Intermediate Hamiltonians for a double Gaussian well in two dimensions

In the continuum in two dimensions, H = −∇² + V(r) (ħ = 1, mass ½), with V(r) = −50e^(−r²) + 100e^(−4r²). Bound the lowest level E with m = 0 and with |m| = 1, by splitting off a solvable Coulomb Hamiltonian H₀ and projecting the rest on N functions. Errors, in brackets, are relative to the binding energy.

Bounds are rounded outwards (lower ones down, upper ones up), and the Sturmians' κ and Z in the safe direction. Errors come from the printed numbers.

Write H = H₀ + W with W > 0. By Cauchy–Schwarz, W ≥ Σ|i⟩(B⁻¹)ᵢⱼ⟨j| for any N functions, where Bᵢⱼ = ⟨i|1/W|j⟩. Bazley takes H₀'s lowest eigenstates, so the levels are bounded below by those of an N×N matrix, but capped at the first level of H₀ that is left out. Ritz's upper bound uses ⟨i|W|j⟩ in place of B⁻¹. Integrals and eigenvalues are enclosed in interval arithmetic, and errors are measured from the middle of a validated node count's interval. The tables give that matrix's lowest eigenvalue, the cap, and the resulting bounds.

For m = 0, −10.4020 < E < −10.4019, and the next level is between −0.1478 and −0.1477. The base potential −17.9/r leaves W = 17.9/r − 50e^(−r²) + 100e^(−4r²). H₀'s levels begin −320.41, −32041/900 and −12.8164, and its first two reduced radial functions are √r e^(−179r/10) and (1 − 179r/15)√r e^(−179r/30). In the first, ⟨1/W⟩ ≈ 0.002595895, whose inverse 385.224 replaces ⟨W⟩ ≈ 689.236. For N = 2, with normalized functions, B ≈ [[0.002595895, −0.0007070043], [−0.0007070043, 0.03703470]] and B⁻¹ ≈ [[387.237, 7.39248], [7.39248, 27.1428]].
N | matrix's lowest | cap | lower | Ritz | lower, next level
1 | 64.81 | −32041/900 | −35.7 (243%) | 369 (3650%) | −35.7 (24100%)
2 | −9.18 | −12.8164 | −12.9 (24%) | 23.8 (329%) | −12.9 (8630%)
3 | −11.99 | −6.53898 | −12.0 (15%) | −9.84 (5.4%) | −6.54 (4330%)
4 | −11.70 | −3.95568 | −11.7 (12%) | −9.96 (4.2%) | −3.96 (2580%)
6 | −11.57 | −1.89592 | −11.6 (12%) | −9.97 (4.2%) | −1.90 (1190%)
The cap sets the lower bound on E at N = 1 and 2.

The deeper base −34/r, tuned for N = 6, has the levels −1156, −1156/9 and −46.24. In its lowest state, ⟨1/W⟩ ≈ 0.000814643, whose inverse 1227.53 replaces ⟨W⟩ ≈ 2361.55. For N = 2, with normalized functions, B ≈ [[0.000814643, −0.000239819], [−0.000239819, 0.00512139]] and B⁻¹ ≈ [[1244.69, 58.2850], [58.2850, 197.989]].
N | matrix's lowest | cap | lower | Ritz | lower, next level
1 | 71.53 | −1156/9 | −129 (1140%) | 1206 (11700%) | −129 (87200%)
2 | 20.05 | −46.24 | −46.3 (345%) | 65.9 (734%) | −46.3 (31200%)
3 | −4.33 | −1156/49 | −23.6 (127%) | 7.5 (172%) | −23.6 (15900%)
4 | −10.4606 | −1156/81 | −14.3 (37%) | −10.25 (1.5%) | −14.3 (9580%)
6 | −10.4797 | −1156/169 | −10.480 (0.75%) | −10.348 (0.52%) | −6.85 (4540%)
The cap sets the lower bound on E at N = 1, 2, 3 and 4.

Bound Coulomb states are not complete, but the Sturmians Sₙ, which are √r e^(−κr) times Laguerre polynomials orthonormal in the weight 1/r, are. With a base −Z/r, they make H₀ + κ² diagonal, with entries 2κ(n + 0.5) − Z for n = 0, 1, …. Projecting W on Sₙ/r then proves E ≥ −κ² if that diagonal plus B⁻¹ is positive, and no omitted entry is negative. Any Z ≥ 17 keeps W positive, and Z is taken about as large as the omitted entries allow. The Ritz column uses its own κ, at which −κ² is its result. For N = 1, κ = 5.97 and Z = 17.9 give the entries −11.93 and 0.01, and B⁻¹ ≈ 20.8437 lifts the first to 8.9. For N = 2, κ = 3.58 and Z = 17.9 give the entries −14.32, −7.16 and 0. Then B ≈ [[0.04917613, −0.01212328], [−0.01212328, 0.1211151]], and the sum [[6.52957, 2.08698], [2.08698, 1.30551]] has determinant 4.2.
N | κ | Z | lower | Sturmian Ritz | time
1 | 5.97 | 17.9 | −35.7 (243%) | none found | 90 ms
2 | 3.58 | 17.9 | −12.9 (24%) | −5.8 (44%) | 0.4 s
3 | 3.34 | 23.3 | −11.16 (7.3%) | −9.3 (11%) | 0.5 s
4 | 3.259 | 29 | −10.63 (2.2%) | −9.42 (9.4%) | 0.8 s
6 | 3.2319 | 42 | −10.446 (0.42%) | −10.26 (1.4%) | 1.5 s
From below, six Sturmians beat the best result with six bound states.

For |m| = 1, −9.0563 < E < −9.0562. With the base −17.9/r, H₀'s levels begin −32041/900, −12.8164 and about −6.53898, and its first two reduced radial functions are r^(3/2) e^(−179r/30) and (1 − 179r/75)r^(3/2) e^(−179r/50). In the first, ⟨1/W⟩ ≈ 0.0270105, whose inverse 37.0226 replaces ⟨W⟩ ≈ 91.3866. For N = 2, with normalized functions, B ≈ [[0.027010528, −0.052289733], [−0.052289733, 0.32186956]] and B⁻¹ ≈ [[54.00813, 8.773960], [8.773960, 4.532233]].
N | matrix's lowest | cap | lower | Ritz
1 | 1.42 | −12.8164 | −12.82 (42%) | 55.8 (716%)
2 | −10.91002 | −6.53898 | −10.92 (21%) | −8.03 (11%)
3 | −10.788 | −3.95568 | −10.79 (19%) | −8.03 (11%)
4 | −10.7602 | −2.64802 | −10.77 (19%) | −8.05 (11%)
6 | −10.748 | −1.42404 | −10.75 (19%) | −8.08 (11%)
The cap sets the lower bound on E at N = 1.

The deeper base −44/r, tuned for N = 6, has the levels −1936/9, −77.44 and −1936/49. In its lowest state, ⟨1/W⟩ ≈ 0.00272608, whose inverse 366.827 replaces ⟨W⟩ ≈ 472.877. For N = 2, with normalized functions, B ≈ [[0.00272608, −0.00101698], [−0.00101698, 0.00960998]] and B⁻¹ ≈ [[381.904, 40.4152], [40.4152, 108.335]].
N | matrix's lowest | cap | lower | Ritz
1 | 151.7 | −77.44 | −77.5 (756%) | 258 (2950%)
2 | 19.78 | −1936/49 | −39.6 (337%) | 36.5 (503%)
3 | −8.341 | −1936/81 | −24.0 (165%) | −5.79 (36%)
4 | −9.0849 | −16 | −16.00 (77%) | −8.52 (5.9%)
6 | −9.12001 | −1936/225 | −9.121 (0.71%) | −8.82 (2.6%)
The cap sets the lower bound on E at N = 1, 2, 3 and 4.

With Sturmians, the entries are 2κ(n + 1.5) − Z. For N = 1, κ = 3.58 and Z = 17.9 give the entries −7.16 and 0, and B⁻¹ ≈ 10.2808 lifts the first to 3.1. For N = 2, κ = 3.16 and Z = 22 give the entries −12.52, −6.2 and 0.12. Then B ≈ [[0.06195643, −0.03437463], [−0.03437463, 0.09385136]], and the sum [[7.73680, 7.41939], [7.41939, 7.17262]] has determinant 0.45.
N | κ | Z | lower | Sturmian Ritz | time
1 | 3.58 | 17.9 | −12.82 (42%) | −3.92 (57%) | 0.2 s
2 | 3.16 | 22 | −9.99 (10%) | −7.78 (14%) | 0.4 s
3 | 3.055 | 27.4 | −9.34 (3.1%) | −7.89 (13%) | 0.6 s
4 | 3.029 | 33 | −9.18 (1.4%) | −8.59 (5.1%) | 0.9 s
6 | 3.0138 | 45 | −9.083 (0.30%) | −8.89 (1.8%) | 1.5 s
From below, six Sturmians beat the best result with six bound states.